Magnetization curves of an Ising model on the simple cubic lattice, with J₁, J₂, J₃, J₄ and J₅

The infinite simple cubic lattice consists of the integer points (x, y, z), with metric R² = x² + y² + z². Each site has a spin σ = ±1, and H = Σ J σᵢσⱼ, counting each pair once, with couplings labelled by symmetry class.

class | R² | example | pairs per site
1 | 1 | (0,0,0) to (1,0,0) | 3
2 | 2 | (0,0,0) to (1,1,0) | 6
3 | 3 | (0,0,0) to (1,1,1) | 4
4 | 4 | (0,0,0) to (2,0,0) | 3
5 | 5 | (0,0,0) to (2,1,0) | 12

Bound the least energy per site E₀ at each magnetization M from 0 to 1, for (J₁, J₂, J₃, J₄, J₅) = (6, 3, −2, −2, 1), (12, −4, 4, 8, 5), (20, 9, 9, −2, 5), (12, 8, 4, −3, 6) and (5, 1, 3, 3, 1).

With spatial averages M = ⟨σ⟩ and C = ⟨σᵢσⱼ⟩, the energy per site is E = 3J₁C₁ + 6J₂C₂ + 4J₃C₃ + 3J₄C₄ + 12J₅C₅. An inequality that holds in every state of a small cluster can be averaged over all the cluster's symmetry images. That makes it a linear constraint on these moments in any configuration, periodic or not. Below, a, b, c, … are the values on a cluster's sites, in order, and brackets give the classes of their pairs. Coexisting domains of two structures attain the chord between their points (M, E). Kanamori's method proves a chord to be E₀ by writing E minus the chord as a sum of nonnegative terms.

For (6, 3, −2, −2, 1), E = 18C₁ + 18C₂ − 8C₃ − 6C₄ + 12C₅. A search of periodic cells suggests these structures, with moments (M, C₁, C₂, C₃, C₄, C₅):
I: σ = −1 only where y + z ≡ 0 mod 2 (2-site cell); (0, −1/3, −1/3, 1, 1, −1/3); E = −30
II: σ = −1 only at (0,0,0), with periods (1,1,1), (1,−1,1), (−1,1,1) (4-site cell); (1/2, 0, 0, 1, 1, 0); E = −14
III: σ = +1 everywhere; (1, 1, 1, 1, 1, 1); E = 34

On the right triangle a (0,0,0), b (1,1,0), c (0,0,1) [ac in class 1; ab in 2; bc in 3], ⟨(a+b−c)²⟩ = 3 − 2C₁ + 2C₂ − 2C₃ ≥ 1, as the sum is odd, so L₁ = 1 − C₁ + C₂ − C₃ ≥ 0.
On the right triangle a (0,0,0), b (2,0,0), c (0,1,0) [ac in 1; ab in 4; bc in 5], (a−b+c)² ≥ 1 gives L₂ = 1 + C₁ − C₄ − C₅ ≥ 0.
On a (−1,−1,0), b (0,0,0), c (1,0,0), d (0,1,0) [bc, bd in 1; ab, cd in 2; ac, ad in 5], ⟨(a+b+c+d−1)²⟩ = 5 − 8M + 4C₁ + 4C₂ + 4C₅ ≥ 1, so L₃ = 1 − 2M + C₁ + C₂ + C₅ ≥ 0.
Chord I–II is exact, as E − (32M − 30) = 2L₁ + 4L₂ + 16L₃ + 6(1 − C₃) + 2(1 − C₄) ≥ 0.
On (0,0,0), (2,1,0) [in class 5], L₄ = ⟨(1−a)(1−b)⟩ = 1 − 2M + C₅ ≥ 0.
On (0,0,0), (1,1,0) [in class 2], L₅ = ⟨(1−a)(1−b)⟩ = 1 − 2M + C₂ ≥ 0.
On (0,0,0), (1,0,0) [in class 1], L₆ = ⟨(1−a)(1−b)⟩ = 1 − 2M + C₁ ≥ 0.
Chord II–III is exact, as E − (96M − 62) = 6L₂ + 18L₄ + 18L₅ + 12L₆ + 8(1 − C₃) ≥ 0.

So in a field, with energy E − hM, M = 0 for 0 < h < 32, M = 1/2 for 32 < h < 96 and M = 1 for h > 96. A linear program at fixed M also bounds E₀, starting from the range that the one-site moment leaves each term alone (Fréchet's inequalities). The table gives its bound at the M of I and II as larger clusters are admitted, and the worst gap there, relative to the 30 by which I beats a random arrangement with the same M, which has E = 0.

M | 0 | 1/2 | gap
each term alone (Fréchet) | −62 | −14 | 107%
plus L on ≤ 3 sites | −62 | −14 | 107%
plus L on ≤ 4 sites | −30 | −14 | 0

For (12, −4, 4, 8, 5), E = 36C₁ − 24C₂ + 16C₃ + 24C₄ + 60C₅. The candidates are:
IV: σ = −1 only where x + y + z ≡ 0 mod 2 (2-site cell, rock-salt order); (0, −1, 1, −1, 1, −1); E = −112
V: σ = −1 only where x + y − z ≡ 0 mod 4 (4-site cell); (1/2, 0, 1/2, 0, 0, 0); E = −12
III: M = 1, E = 112

On (0,0,0), (1,1,1) [in class 3], L₇ = ⟨(1−a)(1−b)⟩ = 1 − 2M + C₃ ≥ 0.
On (0,0,0), (2,0,0), (1,1,0) [ac, bc in 2; ab in 4], (a+b−c)² ≥ 1 gives L₈ = 1 − 2C₂ + C₄ ≥ 0.
On a (−1,0,0), b (0,0,0), c (1,0,0), d (0,2,0) [ab, bc in 1; ac, bd in 4; ad, cd in 5], ⟨(a+b+c+d−1)²⟩ = 5 − 8M + 4C₁ + 4C₄ + 4C₅ ≥ 1, so L₉ = 1 − 2M + C₁ + C₄ + C₅ ≥ 0.
Chord IV–V is exact, as E − (200M − 112) = 48L₄ + 24L₆ + 16L₇ + 12L₈ + 12L₉ ≥ 0.
On (0,0,0), (2,0,0) [in class 4], L₁₀ = ⟨(1−a)(1−b)⟩ = 1 − 2M + C₄ ≥ 0.
Chord V–III is exact, as E − (248M − 136) = 60L₄ + 36L₆ + 16L₇ + 12L₈ + 12L₁₀ ≥ 0.
So M = 0 for 0 < h < 200, M = 1/2 for 200 < h < 248 and M = 1 for h > 248.

For (20, 9, 9, −2, 5), E = 60C₁ + 54C₂ + 36C₃ − 6C₄ + 60C₅. The candidates are:
IV: M = 0, E = −108
VI: σ = −1 only at (0,0,0), (1,1,0), (1,0,1), with periods (2,0,0), (0,2,0), (0,0,2) (8-site cell); (1/4, −1/2, 1/2, −1/2, 1, −1/2); E = −57
VII: σ = −1 only at (0,0,0), with periods (1,0,1), (1,0,−1), (0,2,0) (4-site cell); (1/2, 0, 1/3, 0, 1, 0); E = 12
VIII: σ = −1 only at (0,0,0), with periods (2,0,0), (0,2,0), (0,0,2) (8-site cell); (3/4, 1/2, 1/2, 1/2, 1, 1/2); E = 99
III: M = 1, E = 204

Chord IV–VI is exact, as E − (204M − 108) = 6L₂ + 54L₃ + 12L₄ + 36L₇ ≥ 0.
On the cube a (0,0,0), b (1,0,0), c (0,1,0), d (1,1,0), e (0,0,1), f (1,0,1), g (0,1,1), k (1,1,1), add these lines, whose means follow the arrows:
  −3(a + b + c + d + e + f + g + k) → −24M
  ab + ac + ae + bd + bf + cd + cg + dk + ef + eg + fk + gk → 12C₁
  ad + af + ag + bc + be + bk + ce + ck + df + dg + ek + fg → 12C₂
  ak + bg + cf + de → 4C₃
Over 2⁸ states the least sum is −8, so L₁₁ = 2 − 6M + 3C₁ + 3C₂ + C₃ ≥ 0.
Chord VI–VII is exact, as E − (276M − 126) = 6L₂ + 66L₄ + 18L₇ + 18L₁₁ ≥ 0.
On the sites of L₁₁, add:
  −5(a + b + c + d + e + f + g + k) → −40M
  ab + ac + ae + bd + bf + cd + cg + dk + ef + eg + fk + gk → 12C₁
  ad + af + ag + bc + be + bk + ce + ck + df + dg + ek + fg → 12C₂
  ak + bg + cf + de → 4C₃
Over 2⁸ states the least sum is −16, so L₁₂ = 4 − 10M + 3C₁ + 3C₂ + C₃ ≥ 0.
Chord VII–VIII is exact, as E − (348M − 162) = 6L₂ + 66L₄ + 18L₇ + 18L₁₂ ≥ 0.
Chord VIII–III is exact, as E − (420M − 216) = 6L₂ + 66L₄ + 54L₅ + 54L₆ + 36L₇ ≥ 0.
So M = 0 for 0 < h < 204, M = 1/4 for 204 < h < 276, M = 1/2 for 276 < h < 348, M = 3/4 for 348 < h < 420 and M = 1 for h > 420. At M = 0 the linear program's bound, with Fréchet's inequalities always kept, drops from −108 to −126 without L₃. No other single L matters there.

For (12, 8, 4, −3, 6), E = 36C₁ + 48C₂ + 16C₃ − 9C₄ + 72C₅. The candidates are:
IV: M = 0, E = −85
VI: M = 1/4, E = −47
II: M = 1/2, E = 7
VIII: M = 3/4, E = 77
III: M = 1, E = 163

On the rectangle a (0,−1,0), b (−1,0,0), c (1,0,1), d (0,1,1) [ab, cd in 2; ac, bd in 3; ad, bc in 5], ⟨(a+b+c+d−1)²⟩ = 5 − 8M + 4C₂ + 4C₃ + 4C₅ ≥ 1, so L₁₃ = 1 − 2M + C₂ + C₃ + C₅ ≥ 0.
Chord IV–VI is exact, as E − (152M − 85) = 4L₂ + 32L₃ + 28L₄ + 16L₁₃ + 5(1 − C₄) ≥ 0.
On a (−1,0,0), b (0,0,0), c (0,1,0), d (1,1,0), e (0,0,1), f (1,0,1), g (−1,1,1), k (0,1,1), add:
  −3(a + b + c + d + e + f + g + k) → −24M
  ab + bc + be + cd + ck + ef + ek + gk → 8C₁
  ac + ae + ag + bd + bf + bk + ce + cg + df + dk + eg + fk → 12C₂
  ak + bg + cf + de → 4C₃
  ad + af + dg + fg → 4C₅
Over 2⁸ states the least sum is −8, so L₁₄ = 2 − 6M + 2C₁ + 3C₂ + C₃ + C₅ ≥ 0.
Chord VI–II is exact, as E − (216M − 101) = 60L₄ + 4L₁₁ + 12L₁₄ + 9(1 − C₄) ≥ 0.
On the sites of L₁₄, add:
  −5(a + b + c + d + e + f + g + k) → −40M
  ab + bc + be + cd + ck + ef + ek + gk → 8C₁
  ac + ae + ag + bd + bf + bk + ce + cg + df + dk + eg + fk → 12C₂
  ak + bg + cf + de → 4C₃
  ad + af + dg + fg → 4C₅
Over 2⁸ states the least sum is −16, so L₁₅ = 4 − 10M + 2C₁ + 3C₂ + C₃ + C₅ ≥ 0.
Chord II–VIII is exact, as E − (280M − 133) = 60L₄ + 4L₁₂ + 12L₁₅ + 9(1 − C₄) ≥ 0.
Chord VIII–III is exact, as E − (344M − 181) = 9L₂ + 81L₄ + 48L₅ + 27L₆ + 16L₇ ≥ 0.
So M = 0 for 0 < h < 152, M = 1/4 for 152 < h < 216, M = 1/2 for 216 < h < 280, M = 3/4 for 280 < h < 344 and M = 1 for h > 344. At M = 0 the linear program's bound drops from −85 to −101 without L₃ and −97 without L₁₃. No other single L matters there.

For (5, 1, 3, 3, 1), E = 15C₁ + 6C₂ + 12C₃ + 9C₄ + 12C₅. The candidates are:
IV: M = 0, E = −24
IX: σ = −1 only where 3x + 5y − z ≡ 0, 2, 4, 6, 8 mod 12 (12-site cell); (1/6, −2/3, 2/3, −2/3, 2/3, −2/3); E = −16
X: σ = −1 only where 3x + 5y − z ≡ 0, 2, 4, 8 mod 12 (12-site cell); (1/3, −1/3, 1/2, −1/3, 1/3, −1/3); E = −7
V: M = 1/2, E = 3
XI: σ = −1 only where 3x + 5y − z ≡ 0, 4 mod 12 (12-site cell); (2/3, 1/3, 1/2, 1/3, 1/3, 1/3); E = 19
XII: σ = −1 only where 3x + 5y − z ≡ 0 mod 12 (12-site cell); (5/6, 2/3, 2/3, 2/3, 2/3, 2/3); E = 36
III: M = 1, E = 54

On the tetrahedron a (−1,0,0), b (1,0,0), c (0,−1,1), d (0,1,1) [ac, ad, bc, bd in 3; ab, cd in 4], ⟨(a+b+c+d−1)²⟩ = 5 − 8M + 8C₃ + 4C₄ ≥ 1, so L₁₆ = 1 − 2M + 2C₃ + C₄ ≥ 0.
Chord IV–IX is exact, as E − (48M − 24) = 6L₃ + 3L₄ + 6L₆ + 3L₉ + 6L₁₆ ≥ 0.
On a (1,1,−1), b (0,0,0), c (1,0,0), d (2,0,0), e (0,1,0), f (2,1,0), g (0,2,0), k (1,2,0), l (2,2,0), m (1,1,1), add:
  −10(a + c + e + f + k + m) − 14(b + d + g + l) → −116M
  6(bc + be + cd + df + eg + fl + gk + kl) → 48C₁
  2(ac + ae + af + ak + ce + cf + cm + ek + em + fk + fm + km) → 24C₂
  4(ab + ad + ag + al + bm + dm + gm + lm) → 32C₃
  5(bd + bg + dl + gl) + 2(am + ck + ef) → 26C₄
  2(bf + bk + cg + cl + de + dk + el + fg) → 16C₅
Over 2¹⁰ states the least sum is −50, so L₁₇ = 25 − 58M + 24C₁ + 12C₂ + 16C₃ + 13C₄ + 8C₅ ≥ 0.
Chord IX–X is exact, as E − (54M − 25) = (15/2)L₄ + (5/2)L₆ + (1/2)L₉ + 2L₁₆ + (1/2)L₁₇ ≥ 0.
On a (0,−1,0), b (−1,0,0), c (0,0,0), d (1,0,0), e (0,1,0), f (0,0,2), add:
  −3(a + b + d + e) − 5(c + f) → −22M
  2(ac + bc + cd + ce) → 8C₁
  ab + ad + be + de → 4C₂
  3cf + ae + bd → 5C₄
  2(af + bf + df + ef) → 8C₅
Over 2⁶ states the least sum is −9, so L₁₈ = 9 − 22M + 8C₁ + 4C₂ + 5C₄ + 8C₅ ≥ 0.
Chord X–V is exact, as E − (60M − 27) = 3L₆ + 9L₇ + (3/2)L₁₆ + (3/2)L₁₈ ≥ 0.
On a (0,−1,0), b (−1,0,0), c (1,0,0), d (0,1,0), e (0,−1,1), f (−1,0,1), g (1,0,1), k (0,1,1), add:
  −5(a + b + c + d + e + f + g + k) → −40M
  ae + bf + cg + dk → 4C₁
  ab + ac + bd + cd + ef + eg + fk + gk → 8C₂
  af + ag + be + bk + ce + ck + df + dg → 8C₃
  ad + bc + ek + fg → 4C₄
  ak + bg + cf + de → 4C₅
Over 2⁸ states the least sum is −16, so L₁₉ = 4 − 10M + C₁ + 2C₂ + 2C₃ + C₄ + C₅ ≥ 0.
Chord V–XI is exact, as E − (96M − 45) = 9L₄ + 12L₆ + 6L₇ + 6L₁₀ + 3L₁₉ ≥ 0.
On a (0,0,−1), b (0,−1,0), c (−1,0,0), d (0,0,0), e (1,0,0), f (0,1,0), g (1,1,0), k (0,0,1), l (1,0,1), m (0,1,1), add:
  −7(a + b + c + d + e + f + g + k + l + m) → −70M
  ad + bd + cd + de + df + dk + eg + el + fg + fm + kl + km → 12C₁
  ab + ac + ae + af + bc + be + bk + cf + ck + dg + dl + dm + ef + ek + fk + gl + gm + lm → 18C₂
  ag + bl + cm + em + fl + gk → 6C₃
  ak + bf + ce → 3C₄
  al + am + bg + bm + cg + cl → 6C₅
Over 2¹⁰ states the least sum is −29, so L₂₀ = 29 − 70M + 12C₁ + 18C₂ + 6C₃ + 3C₄ + 6C₅ ≥ 0.
Chord XI–XII is not proved: E − (102M − 246/5) = (51/5)L₄ + (3/5)L₅ + (57/5)L₆ + (51/5)L₇ + (81/10)L₁₀ + (3/10)L₂₀ ≥ 0 falls 1/5 short, at moments (4/5, 3/5, 3/5, 3/5, 3/5, 3/5) for which no structure was found.
Chord XII–III is exact, as E − (108M − 54) = 12L₄ + 6L₅ + 15L₆ + 12L₇ + 9L₁₀ ≥ 0.
So M = 0 for 0 < h < 48, M = 1/6 for 48 < h < 54, M = 1/3 for 54 < h < 60, M = 1/2 for 60 < h < 96 and M = 1 for h > 108. This leaves out the structures next to an unproved chord. At M = 0 the linear program's bound drops from −24 to −414/17 without L₁₆. No other single L matters there.

The searches whose results were kept took 1 s, with candidate clusters and inequalities already listed.